Rabi model: lowest level of a sector

A doublet (σz = ±1, σ₊ = σ₋† = |↑⟩⟨↓|) couples to an untruncated oscillator a. In units of a's quantum,
H = a†a + 0.25σz + 0.8(a + a†)(σ₊ + σ₋).
Enclose the lowest energy E among the states that H connects to |0,↓⟩ (no quanta).

Bounds are rounded outwards (lower ones down, upper ones up). Gaps, misses and percentage errors come from the printed numbers.

aσ₊ annihilates |0,↓⟩, and a†σ₊ and a†σ₋ alternately generate |0,↓⟩, |1,↑⟩, |2,↓⟩, |3,↑⟩, |4,↓⟩, …. In this chain d(n) = ⟨n|H|n⟩ and β(n) = ⟨n−1|H|n⟩², counting sites from 0.
|2j,↓⟩: d(2j) = 2j − 0.25, β(2j) = 0.64(2j).
|2j+1,↑⟩: d(2j+1) = (2j+1) + 0.25 = 2j + 1.25, β(2j+1) = 0.64(2j+1).
Thus d = −0.25, 1.25, 1.75, 3.25, 3.75, 5.25, 5.75, 7.25, … and β = 0, 0.64, 1.28, 1.92, 2.56, 3.2, 3.84, 4.48, ….

For any weight q > 0, a link can lower the energy by at most qψ(n)² + (β/q)ψ(n−1)², by a completed square. So H ≥ diag R, with R(n) = d(n) − q(n) − β(n+1)/q(n+1) and q(0) = 0. The weights q(2j) = 2j and q(2j+1) = 2j+1 give
R(2j) = 2j − 0.25 − 2j − 0.64 = −0.89,
R(2j+1) = 2j + 1.25 − (2j+1) − 0.64 = −0.39.
So R = −0.89, −0.39, −0.89, −0.39, −0.89, … and E ≥ R(0) = −0.89.

Now keep sites 0 to 5 exact. For the tail, q(2j) = 0.8(2j) and q(2j+1) = 0.8(2j+1) give
R(2j) = 2j − 0.25 − 0.8(2j) − 0.8 = 0.4j − 1.05,
R(2j+1) = 2j + 1.25 − 0.8(2j+1) − 0.8 = 0.4j − 0.35.
Beyond site 5, R(n) ≥ R(6) = 0.15 ≥ x = −0.738, so there the pivots of H − x, eliminated inwards by p(n) = d(n) − x − β(n+1)/p(n+1), are at least q(n). From q(6) = 4.8, rounding down:
p(5): 5.988 − 3.84/4.8 → 5.188
p(4): 4.488 − 3.2/5.188 → 3.871
p(3): 3.988 − 2.56/3.871 → 3.326
p(2): 2.488 − 1.92/3.326 → 1.91
p(1): 1.988 − 1.28/1.91 → 1.317
p(0): 0.488 − 0.64/1.317 → 0.002
All are positive, so E ≥ −0.738. The state ψ = (50, −30, 18, −7, 3, −1) has Σψ² = 3783 and Σdψ² = −625 + 1125 + 567 + 159.25 + 33.75 + 5.25 = 1265.25, and the links subtract 2(1500√0.64 + 540√1.28 + 126√1.92 + 21√2.56 + 3√3.2) ≥ 4048.9, so ⟨H⟩ ≤ (1265.25 − 4048.9)/3783 ≤ −0.735.

The coupling lowers the level by S = d(0) − E ≈ 0.486. Each row is a separate certificate, whose pivots keep more digits than the worked ones.
last site kept | lower (pivots) | upper (chain cut there) | gap/S | time
1 | −0.78 | −0.59 | 0.39 | 3 ms
2 | −0.759 | −0.698 | 0.13 | 4 ms
4 | −0.7369 | −0.7350 | 0.0039 | 3 ms
5 | −0.73639 | −0.73617 | 4.5e-4 | 4 ms
7 | −0.7363398 | −0.7363377 | 4.3e-6 | 4 ms
9 | −0.736339305 | −0.736339293 | 2.5e-8 | 4 ms

The bound −0.89 misses by 32% of S, of which 84% is ⟨R⟩ − R(0) and 16% the dropped squares. Uncertified, ⟨a†a⟩ ≈ 0.468 and ⟨σz⟩ ≈ −0.486.

Second-order perturbation theory about site 0 gives −0.25 − 0.64/1.5 ≈ −0.67667, which is too high by 12% of S. Fourth order adds (0.64/1.5²)(0.64/1.5 − 1.28/2) ≈ −0.06068, and the sum, −0.73735, is too low by 0.21% of S. Without the odd links (rotating-wave approximation) the lowest level is the unpaired |0,↓⟩, at −0.25, which is too high by 100% of S.

With the couplings scaled by λ, new round weights, and the miss and S taken from each row's upper bound:
λ | bound from the least R | E | its miss/S
0.25 | −0.2900 | [−0.2770, −0.2769] | 49%
0.5 | −0.4100 | [−0.3605, −0.3604] | 45%
1.5 | −1.690 | [−1.468, −1.467] | 18%
2 | −2.810 | [−2.569, −2.568] | 10%
3 | −6.010 | [−5.763, −5.762] | 4.5%